Combining N-representability conditions on a budget: 6 electrons in 6 orbitals of the molecule O=CONCl

The molecule CH₂ClNO₂ (SMILES O=CONCl, with its heavy atoms numbered from the left). Bond lengths in Å: O1–C 1.19; C–O3 1.34; C–H6 1.10. We keep 6 electrons in 6 delocalized RHF/6-31G orbitals, named by their main parts, and freeze the other 42. Filled in the mean field: 1 = σ(C–O3), 2 = σ(C–H6), 3 = π(O1–C). Empty: 4 = π*(O1–C), 5 = σ*(C–H6) + σ*(C–O3), 6 = σ*(C–H6) − σ*(C–O3).

H = Σ h_pq E_pq + ½ Σ (pq|rs)(E_pq E_rs − δ_qr E_ps), where E_pq = a_p†a_q + b_p†b_q, and a and b annihilate up and down electrons. Our bounds are for this finite model, defined by these rounded integrals, with h_pq = h_qp, (pq|rs) = (qp|rs) = (rs|pq) and all others zero. Repulsion integrals under 12 were replaced by their mean field. All energies are in millihartree.
h11 = −3599, h22 = −2983, h33 = −2580, h44 = −2463, h55 = −2173, h66 = −2227, h12 = 20, h15 = −179, h16 = 61, h25 = −264, h26 = −194, h34 = 240, h56 = 113
(11|11) = 814, (11|22) = 455, (11|33) = 343, (11|44) = 463, (11|55) = 555, (11|66) = 561, (22|22) = 657, (22|33) = 353, (22|44) = 447, (22|55) = 568, (22|66) = 515, (33|33) = 598, (33|44) = 510, (33|55) = 332, (33|66) = 409, (44|44) = 543, (44|55) = 444, (44|66) = 484, (55|55) = 589, (55|66) = 515, (66|66) = 563
(12|12) = 61, (14|14) = 25, (15|15) = 96, (16|16) = 81, (24|24) = 29, (25|25) = 105, (26|26) = 86, (34|34) = 149, (45|45) = 37, (46|46) = 18, (56|56) = 104
(11|12) = −90, (11|15) = −30, (11|16) = 63, (11|25) = 116, (11|34) = −95, (11|56) = −142, (22|12) = 70, (22|15) = 51, (22|16) = −25, (22|26) = 29, (22|34) = −93, (22|56) = 77, (33|15) = 43, (33|16) = −38, (33|25) = 40, (33|26) = 66, (33|34) = 104, (44|15) = 61, (44|16) = −32, (44|25) = 72, (44|26) = 74, (44|34) = −16, (44|56) = −24, (55|12) = 27, (55|15) = 38, (55|25) = 26, (55|34) = −98, (66|12) = −16, (66|15) = 23, (66|16) = −15, (66|25) = 51, (66|26) = 58, (66|34) = −66, (66|56) = −27
(12|15) = 48, (12|16) = −32, (12|25) = −20, (12|56) = 63, (13|14) = −14, (13|45) = −16, (14|24) = 16, (14|35) = −14, (14|45) = 24, (15|16) = −71, (15|25) = 20, (15|26) = 47, (15|34) = −26, (15|56) = 28, (16|25) = 22, (16|26) = −33, (16|56) = −37, (23|24) = −17, (23|45) = −13, (24|35) = −13, (24|45) = 25, (25|26) = 54, (25|34) = −25, (25|56) = −67, (26|34) = −16, (35|45) = −19

What is the best lower bound on the energy E of the lowest singlet that we can find, if the conditions that we add to P, Q and G may cost 800 in all? The variational 2-RDM (two-electron reduced density matrix) lower bound, or bootstrap, is a semidefinite program. Its unknowns are the one- and two-body moments (expectation values), and it minimizes ⟨H⟩ under conditions that the true state meets. The moments that it finds, the minimizer, need not be those of any state. They can be taken real, and averaged over spin rotations and the changes of orbitals' signs that leave H unchanged. We start with the sum rules ⟨N⟩ = 6, ⟨E_pq N⟩ = 6⟨E_pq⟩ and ⟨S²⟩ = 0, and with ⟨O†O⟩ ≥ 0 for every O that removes two electrons (the P condition), adds two (Q) or moves one (G).

For orbital 1, say, α1 = a1†a1, β1 = b1†b1, α1′ = 1 − α1, n1 = E11, m1 = 2 − n1, S1 is its spin, and z1, s1 and d1 project on zero, single and double occupation. A configuration lists the number of electrons in each orbital. The upper bound comes from a trial state, here the lowest singlet eigenvector, at −11828.695. Its main configurations, with their weights rounded down, are 222000 95.6%, 220200 2.6%, 202020 0.33%, 221100 0.23%, 202011 0.20%, 202002 0.18%. Numbers are computed in floating point unless they are called proved. Proved bounds are rounded outwards. Unproved energies and gains can be off by 1 in their last digit, as we round them so that they add up. Working uses the printed numbers, an expectation value given without working uses the unrounded moments, and a 0 may be a small number rounded.

P, Q and G give −11834.385, which leaves a gap of 5.690. We show a few of the moments, rounded, in units of 10⁻⁴. We mostly pick ones that differ a lot from the trial state's, or that a test below depends on.
moment | meaning | trial state | minimizer
z2 | σ(C–H6) empty | 77 | 100
m1n4 | holes in σ(C–O3) times electrons in π*(O1–C) | 19 | 156
m2n5 | holes in σ(C–H6) times electrons in orbital 5 | 208 | 280
m3n6 | holes in π(O1–C) times electrons in orbital 6 | 10 | 216
n4n5 | electrons in π*(O1–C) times electrons in orbital 5 | 27 | 136
n4n6 | electrons in π*(O1–C) times electrons in orbital 6 | 10 | 208
E41E53 | electrons from σ(C–O3) to π*(O1–C) and from π(O1–C) to orbital 5 | 198 | 485
Against the trial state, the minimizer changes the terms of H that move no electrons by +6.91. Among the others, it saves most on moving two electrons from σ(C–O3) and π(O1–C) to π*(O1–C) and orbital 5 (−2.08), then two electrons from σ(C–O3) to orbitals 5 and 6 (−2.02), then a pair from σ(C–H6) to orbital 6 (−1.65).
With K = n4 + n5 + n6 electrons excited, ⟨K(K − 1)⟩/⟨K⟩ would be 1 for double excitations alone. It is 1.02 in the trial state and 1.79 in the minimizer, whose excitations come in larger bunches.

Erdahl's T1 condition is ⟨O†O + OO†⟩ ≥ 0 for any sum O of products of three annihilators. The three-body terms cancel. T2 is like T1, but for products of a creator followed by two annihilators. The negative eigenvalues of the whole T1 matrix, over spin orbitals, add up to −1183 in those units, with most weight on products of the orbitals 245 (7%), 145 (7%), 134 (7%) and 256 (6%). Those of T2 add up to −5751, led by 4†36 (4%), 4†34 (4%), 3†25 (4%) and 5†34 (3%).

To find the numbered tests, we scan thousands of simple inequalities at the minimizer, and pick a few that it breaks, favouring short ones with a large estimated gain.

T2′ extends T2 by letting each of its two squares add its own single annihilators, on any of the same orbitals, to O.
(1) This tests the amplitude for moving two electrons from σ(C–H6) and π*(O1–C) to π(O1–C) and orbital 5 with the T2′ operators u = a2E23, v = m2a3 and w = E54a2, writing (u,v) for ⟨u†v + vu†⟩.
(u,u) = ⟨m2 − z2 − 2 S2·S3⟩ = 210 − 100 − 2(4) = 102
(v,v) = ⟨m2 + 2 z2⟩ = 210 + 2(100) = 410
(w,w) = ⟨n4 − ½ m2n4 + ½ m2n5 − ½ n4n5 − 2 S4·S5⟩ = 618 − ½(206) + ½(280) − ½(136) − 2(−11) = 609
(u,v) = ⟨½ m2 + z2⟩ = ½(210) + 100 = 205
(u,w) = ⟨E32E54⟩ = 188
(v,w) = ⟨½ E32E54⟩ = ½(188) = 94
For O = 4u − 2v − w, (O,O) = 16(102) + 4(410) + 609 − 16(205) − 8(188) + 4(94) = −527, which is impossible. The trial state gives 449.

(2) An odd number of electrons in σ(C–O3), π(O1–C) and π*(O1–C) leaves a net spin. With Y = m1 + m3 − n4 − 1 and T = S1 + S3 + S4, Y + 2Tz is odd, so its square is at least 1, and averaging over rotations gives 3Y² + 4T² ≥ 3.
⟨Y²⟩ = ⟨1 − m1 − m3 + 3 n4 + 2 z1 + 2 z3 + 2 d4 + 2 m1m3 − 2 m1n4 − 2 m3n4⟩ = 10000 − 127 − 615 + 3(618) + 2(52) + 2(283) + 2(293) + 2(127) − 2(156) − 2(1186) = 9938
⟨T²⟩ = ⟨¾ s1 + ¾ s3 + ¾ s4 + 2 S1·S3 + 2 S1·S4 + 2 S3·S4⟩ = ¾(23) + ¾(49) + ¾(31) + 2(−16) + 2(3) + 2(−22) = 7.25
⟨3Y² + 4T² − 3⟩ = 3(9938) + 4(7.25) − 30000 = −157, which is impossible. The trial state gives 141.

(3) An odd number of electrons in π(O1–C), π*(O1–C) and orbital 5 leaves a net spin. With Y = m3 − n4 + n5 − 1 and T = S3 + S4 + S5, Y + 2Tz is odd, so 3Y² + 4T² ≥ 3.
⟨Y²⟩ = ⟨1 − m3 + 3 n4 − n5 + 2 z3 + 2 d4 + 2 d5 − 2 m3n4 + 2 m3n5 − 2 n4n5⟩ = 10000 − 615 + 3(618) − 185 + 2(283) + 2(293) + 2(66) − 2(1186) + 2(108) − 2(136) = 9910
⟨T²⟩ = ⟨¾ s3 + ¾ s4 + ¾ s5 + 2 S3·S4 + 2 S3·S5 + 2 S4·S5⟩ = ¾(49) + ¾(31) + ¾(54) + 2(−22) + 2(1) + 2(−11) = 36.5
⟨3Y² + 4T² − 3⟩ = 3(9910) + 4(36.5) − 30000 = −124, which is impossible. The trial state gives 127.

(4) This tests the amplitude for moving an electron from orbital 5 to orbital 6 with the T1 operators u = a2b5a6, v = a2a5b5 and w = a1a6b6.
(u,u) = ⟨α2β5α6 + α2′β5′α6′⟩ = ⟨½ m2 − ¼ m2n5 − ¼ m2n6 + ¼ n5n6 − ⅓ S2·S5 + ⅓ S2·S6 − ⅓ S5·S6⟩ = ½(210) − ¼(280) − ¼(215) + ¼(98) − ⅓(5) + ⅓(−7) − ⅓(−34) ≈ 13.1
(v,v) = ⟨α2α5β5 + α2′α5′β5′⟩ = ⟨½ m2 + d5 − ½ m2n5⟩ = ½(210) + 66 − ½(280) = 31
(w,w) = ⟨α1α6β6 + α1′α6′β6′⟩ = ⟨½ m1 + d6 − ½ m1n6⟩ = ½(127) + 52 − ½(126) = 52.5
(u,v) = ⟨a6†a5α2′ − a6†a5β5⟩ = ⟨−½ n5E65 + ⅙ E65m2 + ⅙ E62E25⟩ = −½(27) + ⅙(147) + ⅙(83) ≈ 24.8
(u,w) = ⟨−a1†b6†b5a2⟩ = ⟨−⅓ E12E65 − ⅙ E62E15⟩ = −⅓(−90) − ⅙(70) ≈ 18.3
(v,w) = 0
For O = 3u − 2v − w, (O,O) = 9(13.1) + 4(31) + 52.5 − 12(24.8) − 6(18.3) + 4(0) = −113, which is impossible. The trial state gives 76.

Braces limit O to some orbitals. Three sets in braces give the orbitals for each of O's three factors. Doublet or quartet limits O to that spin.
A condition's cost is its number of Lagrange multipliers: one for an equation or inequality, and r(r + 1)/2 for each spin block with r rows, which makes 2034 for P, Q and G. Its least eigenvalue is that of its matrix at the current minimizer, in the moments' units, with a row for each distinct product of operators. Its gain is the rise in the bound when we add it and solve again.
These are the candidates, each tried on its own. Some come from the tests. The others are of types drawn at random, with any orbitals picked from many choices for a large estimated gain, at this minimizer or at the one with another candidate added.
condition | cost | least eigenvalue | gain
(a) (1) with any coefficients | 6 | −28 | 0.134
(b) T1 on {1,2}{5,6}{5,6} | 39 | −14 | 0.378
(c) doublet T2 on {1,2,5,6}†{3}{3,4} | 78 | −23 | 0.575
(d) T2 on {1,2,5,6}†{3}{3,4} | 88 | −23 | 0.577
(e) T2 on {1,2,5,6}†{3,4}{3,4} | 146 | −30 | 0.904
(f) T1 on {1,2,4,5} | 220 | −21 | 0.330
(g) T1 on {1,2,3,4} | 220 | −23 | 0.782
(h) T2 on {3,4,5}†{3,4}{3,5} | 276 | −20 | 0.514

Do the gains add? We try some pairs.
conditions | cost | sum of their gains | gain together
(a) and (b) | 45 | 0.512 | 0.465
(a) and (d) | 94 | 0.711 | 0.577
(a) and (e) | 152 | 1.038 | 0.904
(a) and (f) | 226 | 0.464 | 0.599
(b) and (e) | 185 | 1.282 | 1.114
(c) and (d) | 166 | 1.152 | 0.577
(c) and (e) | 224 | 1.479 | 0.904
(c) and (g) | 298 | 1.357 | 1.091
(d) and (g) | 308 | 1.359 | 1.091
(d) and (h) | 364 | 1.091 | 0.913
(e) and (g) | 366 | 1.686 | 1.250
(f) and (h) | 496 | 0.844 | 0.876
Of these pairs, (c) and (d) overlap most, by 0.575. (a) and (f) help each other most, by 0.135.

These are all the combinations that fit the budget and leave no room for another candidate.
conditions | cost | sum of their gains | gain together
(a), (b), (c), (d), (e), (f) and (g) | 797 | 3.680 | 1.690
(a), (b), (c), (d), (e) and (h) | 633 | 3.082 | 1.319
(a), (b), (c), (d), (f) and (h) | 707 | 2.508 | 1.421
(a), (b), (c), (d), (g) and (h) | 707 | 2.960 | 1.407
(a), (b), (c), (e), (f) and (h) | 765 | 2.835 | 1.790
(a), (b), (c), (e), (g) and (h) | 765 | 3.287 | 1.578
(a), (b), (d), (e), (f) and (h) | 775 | 2.837 | 1.790
(a), (b), (d), (e), (g) and (h) | 775 | 3.289 | 1.578
(a), (b), (f), (g) and (h) | 761 | 2.138 | 1.633
(a), (c), (f), (g) and (h) | 800 | 2.335 | 1.658
We keep (a), (b), (c), (e), (f) and (h). Adding up the separate gains would have chosen (a), (b), (c), (d), (e), (f) and (g), and lost 0.100.

The gap is now 3.900. What is still wrong with the minimizer?
moment | meaning | trial state | minimizer
m1m3 | holes in σ(C–O3) times holes in π(O1–C) | 12 | 93
m1n4 | holes in σ(C–O3) times electrons in π*(O1–C) | 19 | 130
m3n6 | holes in π(O1–C) times electrons in orbital 6 | 10 | 122
n4n6 | electrons in π*(O1–C) times electrons in orbital 6 | 10 | 138
E51E43 | electrons from σ(C–O3) to orbital 5 and from π(O1–C) to π*(O1–C) | 296 | 535
Against the trial state, the minimizer changes the terms of H that move no electrons by +5.14. Among the others, it saves most on moving two electrons from σ(C–O3) and π(O1–C) to π*(O1–C) and orbital 5 (−1.78), then two electrons from σ(C–O3) to orbitals 5 and 6 (−1.31), then a pair from σ(C–H6) to orbital 6 (−1.16).
⟨K(K − 1)⟩/⟨K⟩ is 1.55, against 1.02 in the trial state.

The negative eigenvalues of T1 add up to −806, led by 145 (10%), 236 (9%), 146 (8%) and 235 (8%). Those of T2 add up to −3375, led by 4†34 (4%), 4†26 (3%), 3†15 (3%) and 3†34 (3%).

(5) This tests the amplitude for moving two electrons from σ(C–O3) and π*(O1–C) to π(O1–C) and orbital 5 with the T2 operators u = E31a6, v = E31a5 and w = E45a6.
(u,u) = ⟨m1 − ½ m1m3 − ½ m1n6 + ½ m3n6 − 2 S1·S3⟩ = 114 − ½(93) − ½(126) + ½(122) − 2(−7) = 79.5
(v,v) = ⟨m1 − ½ m1m3 − ½ m1n5 + ½ m3n5 − 2 S1·S3⟩ = 114 − ½(93) − ½(136) + ½(98) − 2(−7) = 62.5
(w,w) = ⟨n4 − ½ n4n5 − ½ n4n6 + ½ n5n6 − 2 S4·S5⟩ = 626 − ½(103) − ½(138) + ½(90) − 2(−16) = 582.5
(u,v) = ⟨−½ E65m1 + ½ E65m3⟩ = −½(−74) + ½(41) = 57.5
(u,w) = ⟨E31E54⟩ = 181
(v,w) = ⟨−½ E31E64⟩ = −½(59) = −29.5
For O = 3u − 2v − w, (O,O) = 9(79.5) + 4(62.5) + 582.5 − 12(57.5) − 6(181) + 4(−29.5) = −346, which is impossible. The trial state gives 343.

(6) This tests the amplitude for moving an electron from orbital 5 to orbital 6 with the T1 operators u = a1a4a5, v = a1a4a6 and w = a3a5a6.
(u,u) = ⟨α1α4α5 + α1′α4′α5′⟩ = ⟨½ m1 − ¼ m1n4 − ¼ m1n5 + ¼ n4n5 + ⅓ S1·S4 + ⅓ S1·S5 + ⅓ S4·S5⟩ = 11
(v,v) = ⟨α1α4α6 + α1′α4′α6′⟩ = ⟨½ m1 − ¼ m1n4 − ¼ m1n6 + ¼ n4n6 + ⅓ S1·S4 + ⅓ S1·S6 + ⅓ S4·S6⟩ = 32
(w,w) = ⟨α3α5α6 + α3′α5′α6′⟩ = ⟨½ m3 − ¼ m3n5 − ¼ m3n6 + ¼ n5n6 + ⅓ S3·S5 + ⅓ S3·S6 + ⅓ S5·S6⟩ = 258
(u,v) = ⟨−a6†a5α1′ + a6†a5α4⟩ = ⟨−⅙ E65m1 + ⅙ E65n4 − ⅙ E61E15 − ⅙ E45E64⟩ = 27
(u,w) = ⟨−a3†a6†a4a1⟩ = ⟨−⅙ E31E64 + ⅙ E61E34⟩ = −17
(v,w) = ⟨a3†a5†a4a1⟩ = ⟨⅙ E31E54 − ⅙ E51E34⟩ = 49
For O = 5u − 4v + w, (O,O) = 25(11) + 16(32) + 258 − 40(27) + 10(−17) − 8(49) = −597, which is impossible. The trial state gives 219.

Leaving out each addition in turn would lose 0.000, 0.226, 0.000, 0.369, 0.471 and 0.186. So doublet T2 on {1,2,5,6}†{3}{3,4}, for one, could now be dropped. For comparison, P, Q and G would leave 0.639 with all of T1 at a cost of 2695, or 0.034 with all of T2′ at a cost of 30201.

For the conditions that we kept, the Lagrange multipliers write H as a constant plus terms with nonnegative expectation values (a sum-of-squares certificate, too long to print). Rounding them and the trial state, checking in exact arithmetic and rounding the result outwards proves −11832.596 ≤ E ≤ −11828.694.
Evaluating the certificate in the trial state shows where the remaining gap is, rounded so as to add up: 0.503 in P, 0.315 in Q, 1.809 in G, 0.176 in T1 on {1,2}{5,6}{5,6}, 0.612 in T2 on {1,2,5,6}†{3,4}{3,4}, 0.342 in T1 on {1,2,4,5} and 0.143 in T2 on {3,4,5}†{3,4}{3,5}. The other conditions have under 0.001 each.